The saturation field of a spin-½ Heisenberg strip with three sites, one square and one pentagon per cell

Each cell n ∈ ℤ has spins aₙ, bₙ and cₙ of length ½ (ħ = 1), and

H = H₀ − h Sᶻ_total, with H₀ = Σₙ [aₙ·bₙ + aₙ·bₙ₊₁ − bₙ·aₙ₊₁ − bₙ·cₙ₊₁ − cₙ·aₙ₊₂].

Bracket h_sat, the least h at which the polarized state is a ground state.

Bounds are rounded outwards (lower ones down, upper ones up), but values after ≈ are rounded to the nearest. Excesses come from the printed numbers, and the one after “up to” is rounded up.

The polarized state has ⟨H₀⟩ = 2 × 1/4 − 3 × 1/4 = −0.25 per cell. A magnon (one spin lowered by a step) of momentum k costs an eigenvalue of h + T, where the Hermitian matrix T has

T_aa = 0, T_bb = 0, T_cc = 1, T_ab = 0.5 + 0.5 e^(ik) − 0.5 e^(−ik), T_ac = −0.5 e^(−2ik), T_bc = −0.5 e^(ik).

With u = cos k, det(h + T) = h³ + h² + u²h − 1.75h + 2u⁴ + u³ − 1.5u² − 0.75u − 0.75. This is h(h + 1.5)(h − 0.5) at k = 0 and (h + 0.5)(h² + 0.5h − 1) at k = π. Over all k, the largest root in h occurs at k ≈ 0.368π. Below it a magnon lowers the energy, so h_sat ≥ h₁ ≈ 1.18314.

For each spin let ν = ½ − Sᶻ and β = S⁺. Then, summing the quadratic form over sites, H = const + β†(h + T)β + V, with

V = Σₙ [ν(aₙ)ν(bₙ) + ν(aₙ)ν(bₙ₊₁) − ν(bₙ)ν(aₙ₊₁) − ν(bₙ)ν(cₙ₊₁) − ν(cₙ)ν(aₙ₊₂)].

Magnons attract through ν(bₙ)ν(aₙ₊₁), ν(bₙ)ν(cₙ₊₁) and ν(cₙ)ν(aₙ₊₂), so h₁ might not suffice.

N magnons that change H₀ by E prove h_sat ≥ −E/N. Each row below limits the span from the first magnon to the last, in sites ordered a₁, b₁, c₁, a₂, …, which cramps the larger N.

N | greatest span | states | momentum | mean span | h_sat ≥ | above h₁?
2 | 48 | 144 | 0.74π | 19.2 | 1.1727 | no
3 | 24 | 828 | π | 12.4 | 1.1316 | no
4 | 16 | 1680 | π | 11.6 | 1.0271 | no
5 | 12 | 1485 | 0 | 9.8 | 0.8099 | no
6 | 12 | 2376 | 0 | 10.3 | 0.7301 | no

From above, H is the sum of the translates of

K = (1/2) (a₁·b₁ + a₂·b₂) + a₁·b₂ − (1/2) (b₁·a₂ + b₂·a₃) − b₁·c₂ − c₁·a₃ − h[(1/3) (aᶻ₁ + aᶻ₂ + aᶻ₃) + (1/2) (bᶻ₁ + bᶻ₂ + cᶻ₁ + cᶻ₂)],

whose polarized state lies below all its states with 1, 2, 3 and 4 magnons beyond h ≈ 3.1101, 1.656, 1.006 and 0.716 respectively (no larger number needs more than the highest of these), so h_sat ≤ 3.111. Longer runs of sites, and added terms that cancel between translates, give these upper bounds:

best cluster tried of each length | equal shares | best terms added | excess over 1.1831 | time
a₁…a₃ | 3.111 | 1.246 | 5.3% | 0.1 s
a₁…b₃ | 1.890 | 1.225 | 3.5% | 0.3 s
b₁…a₄ | 3.435 | 1.202 | 1.6% | 0.6 s
a₁…a₄ | 2.214 | 1.1900 | 0.58% | 4 s

So 1.1831 ≤ h_sat ≤ 1.1900, which leaves open an excess of up to 0.58% over h₁. The upper bound comes from the row a₁…a₄, by a separate certificate that is not printed.

With coupling g on bₙ·aₙ₊₁ + bₙ·cₙ₊₁ + cₙ·aₙ₊₂:

g | h₁ | reached at | best upper bound on b₁…a₄
−0.25 | 1.6498 | k ≈ 0.249π | 1.6498
−0.5 | 1.4572 | k ≈ 0.356π | 1.4573
−1.5 | 0.9679 | k ≈ 0.343π | 1.0361
−2 | 0.8118 | k ≈ 0.793π | 0.9131
−3 | 0.7237 | k ≈ 0.882π | 0.7412